Model of an ion on sidebands of two modes: which of two sectors lies lower

A doublet (σz = ±1, σ₊ = σ₋† = |↑⟩⟨↓|) couples to untruncated oscillators a and b. In units of a's quantum,
H = a†a + 0.5b†b + 1.5σz + 0.3(a²σ₊ + a†²σ₋) + 0.8(b†σ₊ + bσ₋).
E₁ is the lowest energy among the states that H connects to |0,0,↓⟩ (no quanta in a, none in b), and E₂ the same for |0,1,↓⟩. Enclose E₂ − E₁.

Bounds are rounded outwards (lower ones down, upper ones up), and pivots are rounded down. Gaps come from the printed numbers.

First sector. a²σ₊ annihilates |0,0,↓⟩, and b†σ₊ and a†²σ₋ alternately generate |0,0,↓⟩, |0,1,↑⟩, |2,1,↓⟩, |2,2,↑⟩, |4,2,↓⟩, …. In this chain d(n) = ⟨n|H|n⟩ and β(n) = ⟨n−1|H|n⟩², counting sites from 0.
|2j,j,↓⟩: d(2j) = 2j + 0.5j − 1.5 = 2.5j − 1.5, β(2j) = 0.09(2j)(2j−1).
|2j,j+1,↑⟩: d(2j+1) = 2j + 0.5(j+1) + 1.5 = 2.5j + 2, β(2j+1) = 0.64(j+1).
Thus d = −1.5, 2, 1, 4.5, 3.5, 7, 6, 9.5, … and β = 0, 0.64, 0.18, 1.28, 1.08, 1.92, 2.7, 2.56, ….

Second sector. a²σ₊ annihilates |0,1,↓⟩, and b†σ₊ and a†²σ₋ alternately generate |0,1,↓⟩, |0,2,↑⟩, |2,2,↓⟩, |2,3,↑⟩, |4,3,↓⟩, ….
|2j,j+1,↓⟩: d(2j) = 2j + 0.5(j+1) − 1.5 = 2.5j − 1, β(2j) = 0.09(2j)(2j−1).
|2j,j+2,↑⟩: d(2j+1) = 2j + 0.5(j+2) + 1.5 = 2.5j + 2.5, β(2j+1) = 0.64(j+2).
Thus d = −1, 2.5, 1.5, 5, 4, 7.5, 6.5, 10, … and β = 0, 1.28, 0.18, 1.92, 1.08, 2.56, 2.7, 3.2, ….

In the first sector, ψ = (50, −11, 2) has Σψ² = 2625 and Σdψ² = −3750 + 242 + 4 = −3504, and the links subtract 2(550√0.64 + 22√0.18) ≥ 898.6, so ⟨H⟩ ≤ (−3504 − 898.6)/2625 ≤ −1.677. For any weight q > 0, a link can lower the energy by at most qψ(n)² + (β/q)ψ(n−1)², by a completed square. So H ≥ diag R, with R(n) = d(n) − q(n) − β(n+1)/q(n+1) and q(0) = 0. In the second sector, q(2j) = 1.2(2j) and q(2j+1) = 2(j+2) give
R(2j) = 2.5j − 1 − 1.2(2j) − 0.32 = 0.1j − 1.32,
R(2j+1) = 2.5j + 2.5 − 2(j+2) − 0.075(2j+1) = 0.35j − 1.575.
Beyond site 3, R(n) ≥ R(4) = −1.12 ≥ x = −1.341, so there the pivots of H − x, eliminated inwards by p(n) = d(n) − x − β(n+1)/p(n+1), are at least q(n). From q(4) = 4.8, rounding down:
p(3): 6.341 − 1.08/4.8 → 6.116
p(2): 2.841 − 1.92/6.116 → 2.527
p(1): 3.841 − 0.18/2.527 → 3.769
p(0): 0.341 − 1.28/3.769 → 0.001
All are positive, so E₂ ≥ −1.341 > −1.677 ≥ E₁.

Conversely, for E₂, ψ = (20, −6, 1) has Σψ² = 437 and Σdψ² = −400 + 90 + 1.5 = −308.5, and the links subtract 2(120√1.28 + 6√0.18) ≥ 276.62, so ⟨H⟩ ≤ (−308.5 − 276.62)/437 ≤ −1.338. For E₁, q(2j) = 2j and q(2j+1) = 2(j+1) give
R(2j) = 2.5j − 1.5 − 2j − 0.32 = 0.5j − 1.82,
R(2j+1) = 2.5j + 2 − 2(j+1) − 0.09(2j+1) = 0.32j − 0.09.
Beyond site 3, R(n) ≥ R(4) = −0.82 ≥ x = −1.679, and from q(4) = 4:
p(3): 6.179 − 1.08/4 → 5.909
p(2): 2.679 − 1.28/5.909 → 2.462
p(1): 3.679 − 0.18/2.462 → 3.605
p(0): 0.179 − 0.64/3.605 → 0.001
Hence 0.336 ≤ E₂ − E₁ ≤ −1.338 + 1.679 = 0.341.

With more digits, and the two gaps' sum relative to the splitting of about 0.338:
last site kept | E₁ | E₂ | both gaps/splitting | decided | time
1 | [−1.6784, −1.6741] | [−1.3400, −1.3338] | 0.031 | yes | 8 ms
2 | [−1.67772, −1.67728] | [−1.33969, −1.33901] | 0.0033 | yes | 5 ms
3 | [−1.677560, −1.677546] | [−1.339667, −1.339641] | 1.2e-4 | yes | 6 ms
So 0.337879 ≤ E₂ − E₁ ≤ 0.337919 from the last row, against 0.5 without the coupling. The last row's upper states have ⟨a†a⟩ ≈ 0.00286, ⟨b†b⟩ ≈ 0.0484 and ⟨σz⟩ ≈ −0.906, against ⟨a†a⟩ ≈ 0.00483, ⟨b†b⟩ ≈ 1.08 and ⟨σz⟩ ≈ −0.835 (uncertified).

With the couplings scaled by λ:
λ | E₂ − E₁
0.25 | [0.488, 0.489]
0.5 | [0.455, 0.456]
0.75 | [0.404, 0.405]
1 | [0.337, 0.338]
1.25 | [0.260, 0.261]
1.5 | [0.176, 0.177]
2 | [−0.00480, −0.00479]
Both levels are continuous in λ, so they cross between λ = 1.5 and 2.